Bounds on the spread of a 6a″ hole in HSBr

HSBr lies in the yz plane, with z pointing from S to Br and H on the +y side. It has S–H = 1.36 Å, S–Br = 2.24 Å and ∠HSBr = 95°. Ĥ is the Coulomb Hamiltonian of 8 electrons (44 more are frozen) in 8 orbitals: 18a′² 6a″² 19a′² 7a″² of Hartree–Fock (RHF) in cc-pVDZ, and the span of their 4 most occupied MP2 natural virtuals. Its rounded integrals define a finite-basis problem, not the continuum one. Energies are in eV, with totals counted from E(RHF) = −2970.489 Eh. The Fock levels are 18a′ −13.53 (51% on Br), 6a″ −12.97 (61% on Br), 19a′ −11.56 (88% on Br), 7a″ −10.14 (59% on S), 20a′ 3.51 (56% on S), 8a″ 17.13, 21a′ 20.18 and 9a″ 20.76. Percentages are uncertified weights of orbitals on atoms and, below, of vectors in excitations i → a of the RHF determinant (only the largest are listed).

ψ is the lowest of 900 ¹A′ states (in Cs). An electron is suddenly removed from 6a″. Bound the probability F(t) that the ion is left less than t above ψ, from k Lanczos steps on the normalized hole state. Their diagonal and off-diagonal elements a_k and b_k are fixed by its first 2k energy moments (ψ comes from an untimed, verified diagonalization). Bounds are rounded outwards. Widths are taken from the printed bounds; other table entries, intermediate steps and diagnostics use unrounded values.

The 6a″ spin orbital has occupation 0.9950, and its hole spreads over 1176 ²A″ states with mean a₁ = 13.166, against Koopmans' 12.97. The variance, b₁² = 2.893², is 68% 18a′ 7a″ → 20a′ and 19% 7a″² → 8a″. By Cantelli, F(9) ≤ 2.893²/(2.893² + 4.166²) ≈ 0.326 and F(21) ≥ 7.834²/(2.893² + 7.834²) ≈ 0.879.

With a₂ = 26.519 and b₂ = 7.751, the orthonormal polynomials at t = 15 are p₁ = 1.834/2.893 = 0.6339 and p₂ = (−11.519×0.6339 − 2.893)/7.751 = −1.3153. So a line at 15 can hold at most 1/(1 + 0.6339² + 1.3153²) ≈ 0.320. It does so when the Lanczos matrix is extended to 3×3 with the diagonal element 15 − 7.751×0.6339/(−1.3153) ≈ 18.7, which gives the rounded weights 0.6630 at 11.8, 0.3192 at 15 and 0.0177 at 31.6. By the Chebyshev–Markov–Stieltjes inequalities, its weight below t, without and with that line, encloses the true one: F(15) is in [0.662, 0.983]. No gap is needed.

The chain goes on with (a, b) = (43.0, 15.0), (44.7, 16.1), …, and 32 steps take 69 ms. The table bounds F(t), and its last row the most that any cell of a fine partition of the energy axis can hold:
t | k = 1 | k = 2 | k = 4 | k = 8 | k = 16 | k = 32
9 | [0, 0.326] | [0, 0.088] | [0, 0.007] | [0, 0.002] | [0, 0.001] | [0, 0.001]
11 | [0, 0.641] | [0, 0.354] | [0, 0.059] | [0, 0.026] | [0.004, 0.006] | [0.004, 0.005]
12 | [0, 0.861] | [0, 0.765] | [0, 0.429] | [0, 0.281] | [0.004, 0.011] | [0.004, 0.005]
13 | [0, 0.997] | [0.048, 0.976] | [0.489, 0.947] | [0.665, 0.940] | [0.928, 0.935] | [0.934, 0.935]
14 | [0.076, 1] | [0.420, 0.981] | [0.825, 0.949] | [0.878, 0.941] | [0.933, 0.935] | [0.934, 0.935]
15 | [0.286, 1] | [0.662, 0.983] | [0.884, 0.952] | [0.909, 0.943] | [0.934, 0.935] | [0.934, 0.935]
17 | [0.637, 1] | [0.837, 0.986] | [0.914, 0.958] | [0.925, 0.947] | [0.934, 0.936] | [0.934, 0.936]
21 | [0.879, 1] | [0.920, 0.994] | [0.930, 0.986] | [0.933, 0.979] | [0.935, 0.966] | [0.936, 0.946]
any one line | ≤ 1 | ≤ 0.98 | ≤ 0.95 | ≤ 0.94 | ≤ 0.94 | ≤ 0.93

Diagonalization (uncertified) finds the main lines 0.0046 at 9.81 (94% 7a″ hole), 0.93 at 12.46 (91% 6a″ hole), 0.045 at 21.70 (72% 18a′ 7a″ → 20a′) and 0.010 at 28.52 (75% 7a″² → 8a″). By k = 32, at least 7% of the 6a″ hole is provably outside its strongest line.

For each hole, the same bounds on F at a window's two ends bound the weight in it:
hole | occupation | a₁ | b₁ | k | heaviest Ritz line | window | weight in it
18a′ | 0.982 | 14.01 | 1.55 | 32 | 0.976 at 13.83 | 12 to 16 | [0.976, 0.978]
6a″ | 0.995 | 13.17 | 2.89 | 32 | 0.930 at 12.46 | 10 to 14 | [0.929, 0.930]
19a′ | 0.993 | 11.79 | 2.43 | 32 | 0.968 at 11.39 | 9 to 13 | [0.967, 0.968]
7a″ | 0.992 | 10.40 | 3.28 | 32 | 0.961 at 9.81 | 8 to 12 | [0.961, 0.962]